Ground state of 24 particles with the Yukawa repulsion exp(−2r)/r in a 3D harmonic trap

24 identical classical particles move in 3 dimensions, each with the energy U = ρ²/2 at distance ρ from the centre. Each of the 276 pairs adds v = exp(−2r)/r, with r the straight-line distance. Enclose the lowest energy E₀ over all configurations.

Bounds are rounded outwards (lower ones down, upper ones up). Gaps come from the printed bounds.

The tangent in r² at r = 1.61 gives v ≥ 0.07718 − 0.020202r² (rounded outwards). As Σ_pairs r² ≤ 24 Σρ², each particle is left with U − 0.484848ρ² ≥ 0, and E₀ ≥ 21.30.

The best of 600 numerical descents (point group C2v), with its particles grouped by ρ, and with distances and energies from the unrounded positions:
particles | ρ | nearest r | ΣU | Σv within
3 | 0.49 to 0.52 | 0.88 | 0.3910 | 0.5794
21 | 1.25 to 1.45 | 0.95 to 1.04 | 19.0691 | 7.1951
Pairs between rows add 3.6208. The total, verified and rounded up, gives E₀ ≤ 30.856.

Let K(x, x′) = Σ_m K_m(ρ, ρ′) P_m(cos γ), with Legendre polynomials of the angle γ at the centre. If each K_m is a positive semidefinite form in a few functions of ρ, then Σ_ij K, with i = j included, is a sum of squares. Subtracting it and sharing the one-body terms among the pairs gives E₀ ≥ 276 min [v − 2K(x, x′) + W(x) + W(x′)] with W = [U − K(x, x)]/23. With functions adapted to the trial configuration above, a semidefinite program picks K at sampled positions, and the minimum is then bounded rigorously on small cells, and far out by the growth of U. Its dual, the relaxed optimum, is a pair distribution that no configuration need have. The table gives its (uncertified) particle count and mean ρ in zones cut midway between the rows above. Gaps are relative to 24a|v′(a)| = 9.52, with a = 1.01 the median nearest distance.
functions for m = 0, 1, … | relaxed optimum | lower bound | gap | seconds
3 1 1 1 | 1.99 at 0.6, 22.01 at 1.13 | 24.41 | 68% | 6.0
4 2 2 1 1 1 | 1.19 at 0.31, 22.81 at 1.24 | 28.90 | 21% | 8.3
5 3 3 2 2 1 1 | 3.63 at 0.6, 20.37 at 1.34 | 30.528 | 3.4% | 6.1
6 4 3 3 3 2 2 1 1 1 | 3.46 at 0.56, 20.54 at 1.35 | 30.730 | 1.3% | 6.1
6 5 4 4 3 3 2 2 2 1 1 1 1 | 3.35 at 0.55, 20.65 at 1.35 | 30.752 | 1.1% | 6.5

A harmonic costs nothing on a thin shell where its own sum vanishes. On the trial's largest row, the unrounded angles give Σ_ij P_m(cos γ) = 0.002, 0.03, 0.1, 0.27, 0.49, 0.37, 10.98, 103.38, 17.33, 18.63, 2.97, 4.88 for m = 1 to 12. Of the best kernel's gap of 0.104 (with shares from unrounded values), 31% is the trial's Σ_ij K, led by m = 7 (13%), m = 5 (6%) and m = 4 (5%). Passing from sampled positions to whole cells loses 10%, and the rest is pairs above the minimum.

The number n of particles with ρ < 0.875 is 3 in the trial and 3.35 in the best kernel's relaxed optimum. Once n is fixed, pairs with two, one or no particles there can have separate minima. For n = 3 a new kernel gives 3 × 0.10719 + 63 × 0.111355 + 210 × 0.111535 ≥ 30.759. One more kernel is made for n = 0 to 2 together and one for n = 4 to 24 together (21 s in all), and each n takes the best bound from any kernel, the earlier ones included:
n | E, at least
0 | 30.912
1 | 30.861
2 | 30.800
3 | 30.759
4 | 30.766
5 | 30.797
6 | 30.834
7 to 24 | 30.874
Bounds above 30.856 rule out all but n = 2 to 6 for a ground state. In all, 30.759 ≤ E₀ ≤ 30.856, a gap of 1.0% against the tangent's 100%.